Quantum bond vibrations in a C₁₃H₁₁⁻ skeleton with one five-membered ring and one six-membered ring

In a Su–Schrieffer–Heeger model without Coulomb terms, 14 π electrons in all, each of spin ½, move on 13 carbon atoms, bonded along 1–2–3–4–5–6–7–8–9–10–5, 6–13–12–11–7. The one-electron matrix h has −t on each of the 14 bonds, and each t is the coordinate of its own untruncated oscillator, with the potential (t − 1)²/κ and the quantum ω. In units of an unstrained bond's hopping, κ = 0.8 and ω = 0.05. Enclose the ground energy E, counted from the free oscillators' zero-point energy.

Bounds are rounded outwards (lower ones down, upper ones up), and both terms of a bond's energy are rounded so as to lower it. The tables' gaps come from the printed numbers.

At t = 1, det(x + h) = (x² + x − 1)(x¹¹ − x¹⁰ − 12x⁹ + 11x⁸ + 50x⁷ − 41x⁶ − 89x⁵ + 62x⁴ + 65x³ − 35x² − 13x + 4). The occupied Hückel levels are −2.387, −1.789, −1.514, −1.280, −0.746, −0.618, −0.234, which before rounding give −17.137. A Lewis structure that doubles 2–3, 4–5, 6–13, 7–8, 9–10, 11–12, at t = 1.8, gives E ≤ −6·2.8 = −16.8.

At any geometry the electrons' energy is at least −tr|X| + μ, with X = h − μ, and tr|X| ≤ tr(A + XA⁻¹X)/2 for every matrix A > 0. That is quadratic in the t's, so H lies above a set of softened harmonic oscillators. For μ = 0 and a diagonal A, each atom adds −A/2. A bond gains −ct², with c the mean of 1/A on its two atoms, and its ground energy is −c/(1 − κc) + (ω/2)(√(1 − κc) − 1).
A = 2.3, as in McClelland's bound, gives E ≥ −13·1.15 − 14(0.6667 + 0.0049) = −24.3524. Better, take A = 1.7 on the one atom with one bond, 2.2 on the nine atoms with two bonds and 2.6 on the three atoms with three bonds:
one bond of type 1–2: c = 195/374, 1 − κc = 109/187, energy −0.8945 − 0.006
six bonds of type 2–2: c = 5/11, 1 − κc = 7/11, energy −0.7143 − 0.0051
five bonds of type 2–3: c = 60/143, 1 − κc = 95/143, energy −0.6316 − 0.0047
two bonds of type 3–3: c = 5/13, 1 − κc = 9/13, energy −0.5556 − 0.0042
So E ≥ −(1·1.7 + 9·2.2 + 3·2.6)/2 − 1·0.9005 − 6·0.7194 − 5·0.6363 − 2·0.5598 = −24.168.

From above, relaxing the bonds to t = 1 + κp, with p the bond order, moves the levels to −3.47, −2.68, −2.32, −1.92, −1.14, −1.02, −0.44, at an elastic cost of 4.439. From the unrounded levels, that determinant gives E ≤ −21.528, and mixing in states with one phonon and one electron–hole pair gives E ≤ −21.551 (40 ms). The unrounded levels' HOMO–LUMO gap goes from 0.705 to 1.339. The tables give upper minus lower bound relative to the upper bound's gain over Hückel, here 4.414. The choice A = |X|, with μ at the Fermi level, makes the inequality exact at one geometry. At the relaxed one its diagonal is 1.61, 2.10, 1.95, 1.95, 2.26, 2.26, 2.30, 1.94, 2.04, 1.94, 1.91, 2.04, 1.92. The first two rows are worked above, and each later bound is a separate certificate with a full matrix A.
A | E ≥ | gap
a number | −24.3524 | 63%
by number of bonds | −24.168 | 59%
|X| with every t ≈ 1.49 | −22.278 | 16%
|X| at the relaxed geometry | −21.635 | 1.9%
optimized (80 ms) | −21.634 | 1.9%

At the relaxed geometry the comparison potential touches the true one and is convex, so for classical nuclei that geometry is the global minimum (to 10⁻⁶ in energy). The optimized A leaves frequencies of 0.55, 0.59, 0.60, 0.61, 0.65, 0.67, 0.69, 0.72, 0.75, 0.77, 0.79, 0.79, 0.81, 0.83 times ω. Against the determinant it loses 0.106, 0.73% of that in the potential's minimum and 99.27% in zero-point energy, while the phonon admixture gains 0.023. Uncertified:
bonds | Hückel p | relaxed t | mean t in the lower bound
1–2 | 0.87 | 1.74 | 1.73
2–3 | 0.49 | 1.30 | 1.31
3–4 | 0.78 | 1.69 | 1.68
4–5 | 0.47 | 1.31 | 1.31
5–6 | 0.49 | 1.39 | 1.38
5–10 | 0.64 | 1.56 | 1.55
6–7 | 0.49 | 1.40 | 1.40
6–13 | 0.59 | 1.47 | 1.47
7–8 | 0.56 | 1.42 | 1.42
7–11 | 0.56 | 1.46 | 1.45
8–9 | 0.70 | 1.59 | 1.59
9–10 | 0.62 | 1.46 | 1.47
11–12 | 0.67 | 1.53 | 1.53
12–13 | 0.65 | 1.52 | 1.52

one change | range of relaxed t | E ≥, relaxed A | E ≥, optimized A | E ≤ | gap
ω = 0.03 | as above | −21.593 | −21.592 | −21.542 | 1.1%
ω = 0.3 | as above | −22.168 | −22.142 | −21.656 | 11%
ω = 0.5 | as above | −22.595 | −22.527 | −21.727 | 17%
ω = 1 | as above | −23.661 | −23.432 | −21.870 | 33%
κ = 0.1 | 1.05 to 1.09 | −17.699 | −17.699 | −17.685 | 2.6%
κ = 0.2 | 1.09 to 1.18 | −18.259 | −18.259 | −18.234 | 2.3%
κ = 0.3 | 1.13 to 1.27 | −18.821 | −18.820 | −18.784 | 2.2%
κ = 1.2 | 1.40 to 2.13 | −23.901 | −23.900 | −23.788 | 1.7%
κ = 1.5 | 1.46 to 2.43 | −25.611 | −25.609 | −25.479 | 1.6%